An electron in a layer with image forces and an electric field: hypervirial bounds

In effective atomic units, H = −½ d²/dz² − 0.25/z + 2z acts in the 1D continuum region 0 < z < 2, with ψ = 0 on both walls. The 1/z term is the attraction to an image charge. The electric force is 2, towards the left wall. Use moments of the density to locate E, the second level, and its force on the wall at z = R = 2, meaning −∂E/∂R at fixed potential.

Bounds, including intermediate ones, are rounded outwards (lower ones down, upper ones up). Gaps come from the printed numbers.

With z = 2x and e = 8E, u = ψ obeys −u″ + Qu = eu, where Q = −1/x + 32x. Let ∫u² dx = 1 and w = u′(1)². For g(0) = 0, the commutator with g∂ + ∂g gives ⟨Dg⟩ = g(1)w, where Dg = ½g‴ + 2(e − Q)g′ − Q′g. So
  g = x: w = 2e + ⟨1/x⟩ − 96⟨x⟩
  g = x²: w = 4e⟨x⟩ + 3 − 160⟨x²⟩
  g = x³: w = 6e⟨x²⟩ + 3 + 5⟨x⟩ − 224⟨x³⟩
  g = x⁴: w = 8e⟨x³⟩ + 12⟨x⟩ + 7⟨x²⟩ − 288⟨x⁴⟩
  g = x⁵: w = 10e⟨x⁴⟩ + 30⟨x²⟩ + 9⟨x³⟩ − 352⟨x⁵⟩
  g = x⁶: w = 12e⟨x⁵⟩ + 60⟨x³⟩ + 11⟨x⁴⟩ − 416⟨x⁶⟩
  g = x⁷: w = 14e⟨x⁶⟩ + 105⟨x⁴⟩ + 13⟨x⁵⟩ − 480⟨x⁷⟩
  g = x⁸: w = 16e⟨x⁷⟩ + 168⟨x⁵⟩ + 15⟨x⁶⟩ − 544⟨x⁸⟩
If Dg > 0 inside and g(1) ≤ 0, the two sides have opposite signs, so no level has that e. Dg is linear in e, so checking two energies excludes all between. The windows below are placed knowing the levels, from local-energy bounds.

g = x − 35x² + 208x³ − 485x⁴ + 543x⁵ − 295x⁶ + 63x⁷ has g(1) = 0 and
  x·Dg = e(2x − 140x² + 1248x³ − 3880x⁴ + 5430x⁵ − 3540x⁶ + 882x⁷) + 1 + 519x − 4876x² + 18495x³ − 59405x⁴ + 143050x⁵ − 190317x⁶ + 122720x⁷ − 30240x⁸.
At e = 31 that is 1 + 581x − 9216x² + 57183x³ − 179685x⁴ + 311380x⁵ − 300057x⁶ + 150062x⁷ − 30240x⁸, which stays above 0.72 on 0 < x < 1, coming closest near x = 0.21.
At e = 34 that is 1 + 587x − 9636x² + 60927x³ − 191325x⁴ + 327670x⁵ − 310677x⁶ + 152708x⁷ − 30240x⁸, which stays above 0.35 on 0 < x < 1, coming closest near x = 0.60.
This excludes 31 ≤ e ≤ 34.

g = x − 10x² − 15x³ + 274x⁴ − 784x⁵ + 987x⁶ − 591x⁷ + 138x⁸ has g(1) = 0 and
  x·Dg = e(2x − 40x² − 90x³ + 2192x⁴ − 7840x⁵ + 11844x⁶ − 8274x⁷ + 2208x⁸) + 1 − 75x + 3117x² − 20002x³ + 55524x⁴ − 130110x⁵ + 291469x⁶ − 408522x⁷ + 283680x⁸ − 75072x⁹.
At e = 39 that is 1 + 3x + 1557x² − 23512x³ + 141012x⁴ − 435870x⁵ + 753385x⁶ − 731208x⁷ + 369792x⁸ − 75072x⁹, which stays above 0.9 on 0 < x < 1, coming closest near x = 0.
At e = 43 that is 1 + 11x + 1397x² − 23872x³ + 149780x⁴ − 467230x⁵ + 800761x⁶ − 764304x⁷ + 378624x⁸ − 75072x⁹, which stays above 0.59 on 0 < x < 1, coming closest near x = 0.21.
This excludes 39 ≤ e ≤ 43.

Local-energy bounds show that the second level is the only one between e = 43 and 77, with the next Δ ≈ 48.8 higher. For each degree of g, linear programs extend chains of excluded windows inwards from those two values until the steps become small, each aimed part of the way to the known level and checked exactly. On what is left, any g with g(1) = 1 puts w between the extremes of Dg.
degree | new windows | e ≥ | e ≤ | gap/Δ | w ≥ | w ≤ | seconds
4 | 0 | 43 | 77 | 0.70 | – | – | 0.05
6 | 0 | 43 | 77 | 0.70 | – | – | 0.06
8 | 2 | 46 | 77 | 0.64 | – | – | 0.1
10 | 12 | 51.1 | 60.7 | 0.20 | 55 | 77 | 0.4
12 | 14 | 52.5 | 54.7 | 0.045 | 58.2 | 63.4 | 0.6
14 | 13 | 52.6 | 53.8 | 0.025 | 58.4 | 61.2 | 0.7
16 | 17 | 52.67 | 53.28 | 0.013 | 58.5 | 60.0 | 1
The best of these give 6.583 ≤ E ≤ 6.660, and the force w/(2R³) = w/16 lies between 3.656 and 3.750.

The eigenfunction has e ≈ 52.71, ⟨1/x⟩ ≈ 3.102, ⟨x⟩ ≈ 0.5201 and ⟨x²⟩ ≈ 0.3380 (uncertified), so the first relation reads w ≈ 105.42 + 3.10 − 49.93 ≈ 58.6.